Moment hierarchy for the spin-1/2 XY model on the Kekulé honeycomb lattice, J = (1, 0.5)

Spins 1/2 with Pauli matrices X, Y, Z sit on the infinite Kekulé honeycomb lattice. Its 2D cell has six sites (A1 to A6), and A6(0,−1) is A6 shifted by (0,−1) cells. Each cell's nine bonds form two symmetry classes:
class 1, J₁ = 1: A1–A2, A1–A4, A2–A3, A3–A6, A4–A5, A5–A6 (making hexagons)
class 2, J₂ = 0.5: A1–A6(0,−1), A2–A5(1,−1), A3–A4(1,0) (making dimers)
H = Σ J (XᵢXⱼ + YᵢYⱼ) counts each bond once. Bound the ground-state energy per site, e.

Bounds and proved ranges are rounded outwards (lower ends down, upper ends up). Gaps and percentages come from the printed numbers.

Let t₁, t₂ be the means of ⟨XX + YY⟩ over each class. Then e = t₁ + 0.25 t₂. Averaged over spin rotations about z, a bond has ⟨XX⟩ = ⟨YY⟩ = t/2. Squares give a first bound. Products are symmetrized, so that anticommuting strings cancel, and a string outside H is bounded by ±1.
Call A1 site 0 and A2, A4, A6(0,−1) sites 1 to 3, with T₁ = X₀X₁+X₀X₂+Y₀Y₁+Y₀Y₂ and T₂ = X₀X₃+Y₀Y₃. For V = 4.1 + T₁ + 0.5 T₂,
  0 ≤ V² = 16.81 + 8.2 T₁ + 4.1 T₂ + T₁² + T₁T₂ + 0.25 T₂².
On average T₁ = 2t₁, T₂ = t₂, T₁² ≤ 12, T₁T₂ ≤ 4 and T₂² ≤ 4, so 16.4 t₁ + 4.1 t₂ ≥ −33.81.
Multiplying by 5/82 gives e ≥ −2.0616.

Any state bounds e from above. These repeat a unit along the given cell vectors, perhaps with commuting or disjoint gates on top, so that interval arithmetic can evaluate them on the infinite lattice.
optimized unit | repeated by | e ≤
six unentangled spins | (1,0) (0,1) | −1.25 + 10⁻⁶
six spins with 9 commuting gates exp(−iθSᶻSᶻ), one a bond, in local axes | (1,0) (0,1) | −1.4155
two 12-site clusters | (2,−2) (1,1) | −1.4299
two 12-site clusters joined by six 4-site gates | (2,−2) (1,1) | −1.4423

The matrix ⟨P†Q⟩ over any list of operators is positive semidefinite in every state. A ground state averaged over symmetries keeps its energy, so entries can be equated under translations and 12 point operations, and many vanish or coincide by spin symmetries and time reversal. Optimizing over the remaining entries, or moments, is a semidefinite program, whose dual certificate is verified in interval arithmetic. The list is centred on A1, with 1 included, and reach is the sum of an operator's sites' distances from the centre, in bonds. For example, with A1, A2, A6(0,−1), A4 as sites 0 to 3, the matrix's real part includes
P \ Q | X₀ | X₁ | X₂ | iZ₀Y₂ | iZ₀Y₃
X₀ | 1 | (1/2)t₁ | (1/2)t₂ | (1/2)t₂ | (1/2)t₁
X₁ | (1/2)t₁ | 1 | ⟨X₁X₂⟩ | 0 | 0
X₂ | (1/2)t₂ | ⟨X₁X₂⟩ | 1 | −⟨Z₀Z₂⟩ | 0
iZ₀Y₂ | (1/2)t₂ | 0 | −⟨Z₀Z₂⟩ | 1 | ⟨X₁X₂⟩
iZ₀Y₃ | (1/2)t₁ | 0 | 0 | ⟨X₁X₂⟩ | 1

rung | operators added (how many) | moments | e ≥ | relative gap to −1.4423 | uncertified t₁, t₂ | seconds
1 | X, Y, Z to reach 1 (12); H's own bond strings to reach 1 (6) | 8 | −1.7678 | 23% | −1.41, −1.41 | <0.1
2 | X, Y, Z to reach 5 (138); H's own bond strings to reach 5 (42) | 174 | −1.7678 | 23% | −1.41, −1.41 | 0.1
3 | other Pauli strings on bonds to reach 5 (147) | 423 | −1.5126 | 4.9% | −1.28, −0.92 | 0.3
4 | products of spins two steps apart to reach 2 (81) | 865 | −1.4980 | 3.9% | −1.27, −0.92 | 0.8
5 | three-spin products to reach 2 (81) | 1351 | −1.4873 | 3.1% | −1.26, −0.91 | 2
6 | X, Y, Z to reach 7 (255); H's own bond strings to reach 7 (72); other Pauli strings on bonds to reach 9 (399); products of spins two steps apart to reach 6 (486); three-spin products to reach 5 (324) | 6907 | −1.4699 | 1.9% | −1.25, −0.88 | 82
Three-spin products live on connected triples.

Starting from rung 5's −1.4873, each group of operators is either dropped or extended by one shell, and the extensions' gains were used to choose rung 6:
operators | e ≥ if dropped | next reach (how many) | moments | e ≥ if extended
X, Y, Z | −1.5203 | 6 (192) | 1692 | −1.4857
H's own bond strings | −1.4874 | 7 (72) | 1516 | −1.4873
other Pauli strings on bonds | −1.5078 | 7 (252) | 1789 | −1.4838
products of spins two steps apart | −1.4928 | 4 (243) | 2267 | −1.4832
three-spin products | −1.4980 | 3 (243) | 1582 | −1.4823
Dropping X, Y, Z costs most, 0.033 or 73% of that rung's gap. Of the extensions that were run, that of three-spin products gains most, 0.005 or 11% of that rung's gap.

Rung 6 raises the −2.0616 worked out above to −1.4699, with a separate certificate that isn't printed. So −1.4699 ≤ e ≤ −1.4423, which is 0.1923 to 0.2199 below the unentangled state's −1.25. Quantum Monte Carlo on 864 sites at temperature 1/10 gives an uncertified −1.4502 ± 0.0004, 71% of the way from the lower bound to the upper. Minimizing and maximizing a mean under rung 5 and e ≤ −1.4423 bounds it too.
symmetry-averaged mean | rung 6, uncertified | best trial state | proved range
t₁ | −1.251 | −1.230 | −1.319 to −1.136
t₂ | −0.875 | −0.851 | −1.222 to −0.497
XX on A1–A3 (2 steps) | 0.453 | not run | 0.323 to 0.548
XX on A1–A3(−1,0) (2 steps) | 0.384 | not run | 0.208 to 0.497
XX on A1–A6 (3 steps) | −0.439 | not run | −0.572 to −0.246
XX on A1–A2(−1,0) (3 steps) | −0.373 | not run | −0.529 to −0.135
XX on A1–A1(1,0) (4 steps) | 0.363 | not run | not run

At other values of J₂, rung 5 and a state with commuting gates, its repeating unit and angles chosen afresh for each row, give these bounds, beside the rung's uncertified means:
J₂ | e ≥ | e ≤ | relative gap | t₁ | t₂ | XX on A1–A3
−0.1 | −1.3411 | −1.2259 | 9.4% | −1.33 | 0.27 | 0.44
0.1 | −1.3438 | −1.2446 | 8.0% | −1.32 | −0.40 | 0.44
0.3 | −1.4039 | −1.3260 | 5.9% | −1.29 | −0.74 | 0.45
0.7 | −1.5846 | −1.5128 | 4.7% | −1.22 | −1.03 | 0.45
0.9 | −1.6924 | −1.6174 | 4.6% | −1.19 | −1.12 | 0.44
1.3 | −1.9334 | −1.8470 | 4.7% | −1.10 | −1.28 | 0.42